Bottom of the lowest band, from local energies, in a base-centred orthorhombic lattice with space group Cmme

A particle in the infinite continuum has H = −∇² + V, where

V = −3 C₁ − 2.5 C₂
C₁ = cos x sin y sin z
C₂ = cos 2x cos z

The coordinates are the phases bᵢ·r of the conventional cell's reciprocal basis, so ∇² = ∂x² + 1.5∂y² + 2∂z², with energies in units of ħ²b₁²/2m. Reciprocal vectors G = (h, j, l) have integer entries with h + j even, and |G|² = h² + 1.5j² + 2l². Bound the least energy E₀, which is measured from V's mean.

Bounds are rounded outwards (lower ones down, upper ones up). Percentages come from the printed numbers.

Term by term V ≥ −(3×1 + 2.5×1) = −5.5, and subdividing the cell proves V ≥ v = −3.91. To improve on E₀ ≥ −3.91, write H = (∇ + ∇S)†·(∇ + ∇S) + ε, with S real and periodic. Here ε = V + ∇²S − |∇S|² is the local energy of exp(−S). The first term is nonnegative and annihilates exp(−S), so min ε ≤ E₀ ≤ max ε (Barta).

Build S from C₁ and C₂. Each symmetrized wave C below has −∇²C = tC, so its coefficient in ∇Cᵢ·∇Cⱼ is that in CᵢCⱼ times (tᵢ + tⱼ − t)/2.

wave | t | size at most
C₁ | 4.5 | 1
C₂ | 6 | 1
C₃ = cos 2x | 4 | 1
C₄ = cos 2y | 6 | 1
C₅ = cos 2z | 8 | 1
C₆ = cos 2x cos 2y | 10 | 1
C₇ = cos x sin y sin 2z | 10.5 | 1
C₈ = cos 2x cos 2z | 12 | 1
C₉ = cos 2y cos 2z | 14 | 1
C₁₀ = cos 4x | 16 | 1
C₁₁ = cos 2x cos 2y cos 2z | 18 | 1
C₁₂ = cos 3x sin y sin 2z | 18.5 | 1
C₁₃ = cos 4x cos 2z | 24 | 1

C₁² = 1/8 + (1/8) C₃ − (1/8) C₄ − (1/8) C₅ − (1/8) C₆ − (1/8) C₈ + (1/8) C₉ + (1/8) C₁₁, so |∇C₁|² = 9/16 + (5/16) C₃ − (3/16) C₄ − (1/16) C₅ + (1/16) C₆ + (3/16) C₈ − (5/16) C₉ − (9/16) C₁₁
C₁C₂ = (1/4) C₇ + (1/4) C₁₂, so ∇C₁·∇C₂ = −C₁₂
C₂² = 1/4 + (1/4) C₅ + (1/4) C₁₀ + (1/4) C₁₃, so |∇C₂|² = 3/2 + (1/2) C₅ − (1/2) C₁₀ − (3/2) C₁₃

For S = s₁C₁ + s₂C₂, ε has mean −0.5625 s₁² − 1.5 s₂², and its terms include C₁ times −3 − 4.5 s₁ and C₂ times −2.5 − 6 s₂.

The coefficients −2/3 and −5/12 would make ∇²S cancel V. Tuned for a term-by-term estimate, S = −0.66 C₁ − 0.41 C₂ gives
ε = −0.497175 − 0.03 C₁ − 0.04 C₂ − 0.136125 C₃ + 0.081675 C₄ − 0.056825 C₅ − 0.027225 C₆ − 0.081675 C₈ + 0.136125 C₉ + 0.08405 C₁₀ + 0.245025 C₁₁ + 0.5412 C₁₂ + 0.25215 C₁₃.
The waves add up to at most 1.7121 in size, so E₀ ≥ −2.210.

Tuned for the true minimum, S = −0.54 C₁ − 0.34 C₂ gives
ε = −0.337425 − 0.57 C₁ − 0.46 C₂ − 0.091125 C₃ + 0.054675 C₄ − 0.039575 C₅ − 0.018225 C₆ − 0.054675 C₈ + 0.091125 C₉ + 0.0578 C₁₀ + 0.164025 C₁₁ + 0.3672 C₁₂ + 0.1734 C₁₃.
At (0, π/2, 0), ε ≈ −1.043, and subdivision proves −1.095 ≤ ε ≤ 0.73 everywhere.

Since min ε is concave in S, it can be maximized numerically, and then proved by subdivision. The listed waves join S in order of their terms' sizes in the last ε above. The shortfall is measured from the upper end of −0.4933 ≤ E₀ ≤ −0.4932, which Ritz's method and a Schur complement give in 649 fully symmetric functions (the ground state is positive, so it has that symmetry).

waves in S | rounded coefficients of C₁, C₂ | E₀ ≥ | relative shortfall | time
C₁ and C₂ | −0.54, −0.34 | −1.095 | 122% | 0.1 s
+ C₁₂, C₁₃ | −0.54, −0.40 | −0.911 | 85% | 0.2 s
+ C₃, C₉, C₁₁ | −0.61, −0.40 | −0.747 | 51% | 0.6 s
+ C₄, C₅, C₆, C₇, C₈, C₁₀ | −0.62, −0.40 | −0.611 | 24% | 0.7 s
+ 13 more from the previous row's ε | −0.64, −0.40 | −0.530 | 7.5% | 1.1 s

Second-order perturbation theory gives −3²×(1/8)/4.5 − 2.5²×(1/4)/6 ≈ −0.5104, which is provably too low, by about 3.5% of |E₀|.

Scale V by λ, and compare the first row's bound and relative shortfall with those of the Schur complement on the 6 functions of least t, which lowers λV among the rest to a floor proved afresh for each λ. Barta's bounds use the unrounded coefficients.

λ | E₀ at most | floor of λV | rounded coefficients in S | Barta | Schur
0.25 | −0.0318225 | −0.977 | −0.17, −0.10 | −0.0799 (151%) | −0.0318280 (0.017%)
1 | −0.4932 | −3.91 | −0.54, −0.34 | −1.095 (122%) | −0.4993 (1.2%)
4 | −6.16 | −15.7 | −1.1, −0.89 | −8.52 (38%) | −9.59 (56%)
16 | −42.0 | −62.5 | −2.5, −2.0 | −46.4 (10%) | −62.7 (49%)

Barta's bound is the higher only at λ = 4 and 16.